Free energy of a spin-1/2 Heisenberg cluster on a wheel of 11 spokes

Quantum spins a, b, c, d, e, f, g, h, i, j, k, l of size 1/2 have H = ΣJ S·S′ = a·b + a·c + a·d + a·e + a·f + a·g + a·h + a·i + a·j + a·k + a·l − (b·c + b·l + c·d + d·e + e·f + f·g + g·h + h·i + i·j + j·k + k·l). With ħ and Boltzmann's constant 1, bound F = −T ln Z at T = 1.

Bounds are rounded outwards (lower ones down, upper ones up), and the gaps between them come from the printed numbers.

There are 2¹² = 4096 states. With X = S(S + 1) = 3/4, the means mₙ of Hⁿ over them are m₁ = 0, m₂ = ΣJ²XX′/3 = (11×(3/4)² + 11×(3/4)²)/3 = 33/8 and, with eleven triangles, m₃ = (2/3)ΣΠ(JX) − ΣJ³XX′/6 = (2/3)(−11×27/64) − 0/6 = −99/32. Exact integer traces give the next ones as 1485/32, −10395/128, 12507/16, −2158233/1024.

Adding angular momenta, a·(b + c + d + e + f + g + h + i + j + k + l) ≥ −13/4, −c·(b + d) ≥ −1/2, −l·(b + k) ≥ −1/2, −e·(d + f) ≥ −1/2, −g·(f + h) ≥ −1/2, −i·(h + j) ≥ −1/2 and −j·k ≥ −1/4, so H ≥ −6. Likewise a·(b + c + d + e + f + g + h + i + j + k + l) ≤ 11/4, −c·(b + d) ≤ 1, −l·(b + k) ≤ 1, −e·(d + f) ≤ 1, −g·(f + h) ≤ 1, −i·(h + j) ≤ 1 and −j·k ≤ 3/4, so H ≤ 17/2.

Z/4096 is the mean over the spectrum of φ(x) = exp(−x), whose derivatives alternate in sign. A Gauss, Radau or Lobatto rule replaces the spectrum by a few weighted nodes with the same first K moments. It fixes none, one or both of those two ends as nodes, and the others are the roots of an orthogonal polynomial. By Hermite's remainder it overestimates Z if it has a node at −6, and otherwise underestimates it.
K = 2: Radau gives (11/107) φ(−6) + (96/107) φ(11/16) ≈ 41.47 + 0.45, so F ≥ −12.054.
   Radau gives (578/611) φ(−33/68) + (33/611) φ(17/2) ≈ 1.537 + 1×10⁻⁵, so F ≤ −8.747.
K = 3: Lobatto gives 0.07193 φ(−6) + 0.9078 φ(143/500) + 0.02023 φ(17/2) ≈ 29.02 + 0.68 + 4×10⁻⁶, so F ≥ −11.709.
   Gauss, from the roots of 8x² + 6x − 33, gives 0.40922 φ((−3 − √273)/8) + 0.5908 φ((−3 + √273)/8) ≈ 4.697 + 0.109, so F ≤ −9.887.
K = 4: Radau, from the roots of 1168x² − 804x − 3663, gives 0.02673 φ(−6) + 0.535024 φ(−1.45987) + 0.4382 φ(2.148) ≈ 10.784 + 2.303 + 0.051, so F ≥ −10.894.
   Radau, from the roots of 9536x² + 14292x − 35871, gives 0.32751 φ(−2.8286) + 0.6680 φ(1.330) + 0.004473 φ(17/2) ≈ 5.542 + 0.177 + 9×10⁻⁷, so F ≤ −10.061.
K = 5: Lobatto, from the roots of 147782x² + 5079x − 494010, gives 0.02040 φ(−6) + 0.4549 φ(−1.846) + 0.5230 φ(1.811) + 0.001735 φ(17/2) ≈ 8.23 + 2.88 + 0.09 + 4×10⁻⁷, so F ≥ −10.734.
   Gauss, from the roots of 1120x³ + 1392x² − 11556x − 2277, gives 0.151086 φ(−3.81055) + 0.5985 φ(−0.1932) + 0.2504 φ(2.761) ≈ 6.825 + 0.726 + 0.016, so F ≤ −10.341.
K = 6: Radau, from the roots of x³ − 0.64768x² − 9.0165x + 3.8959, gives 0.0103104 φ(−6) + 0.24095 φ(−2.9104) + 0.5849 φ(0.4276) + 0.16388 φ(3.130) ≈ 4.160 + 4.425 + 0.381 + 0.007, so F ≥ −10.512.
   Radau, from the roots of x³ + 2.176x² − 8.919x − 5.543, gives 0.12108 φ(−4.043) + 0.5510 φ(−0.5640) + 0.32746 φ(2.431) + 0.00049137 φ(17/2) ≈ 6.901 + 0.968 + 0.029 + 1×10⁻⁷, so F ≤ −10.384.

Twenty traces took 22 s. Gaps are relative to −T ln 4096 − F, which is 2.14 at the last row's midpoint, and some odd K are skipped.
K | F ≥ | F ≤ | gap
6 | −10.512 | −10.384 | 6.0%
7 | −10.485 | −10.437 | 2.2%
8 | −10.459 | −10.445 | 0.65%
9 | −10.4561 | −10.4522 | 0.18%
10 | −10.45406 | −10.45309 | 0.045%
12 | −10.453776 | −10.453727 | 0.0023%
14 | −10.4537631 | −10.4537614 | 7.9×10⁻⁵%
For the lower bound at K = 6, the bond-by-bond floor −11 gives −11.145.

The susceptibility has χT = tr M²e^(−H/T)/Z, with M = ΣSᶻ. The same rules bound that trace, on the spectrum weighted by M², and it is divided by the opposite bound on Z. The mean of M² over all states is ΣX/3 = 3, that of M²H is (2/9)ΣJXX′ = 0, and higher powers of H give 55/4, −1353/64, 12155/64, −152185/256. With K = 12:
T | F ≥ | F ≤ | χT ≥ | χT ≤
4 | −33.815 | −33.814 | 3.074 | 3.075
2 | −17.749 | −17.748 | 3.400 | 3.401
1 | −10.454 | −10.453 | 4.757 | 4.758
1/2 | −7.593 | −7.583 | 7.39 | 7.60
1/4 | −6.66 | −6.55 | 7.30 | 13.74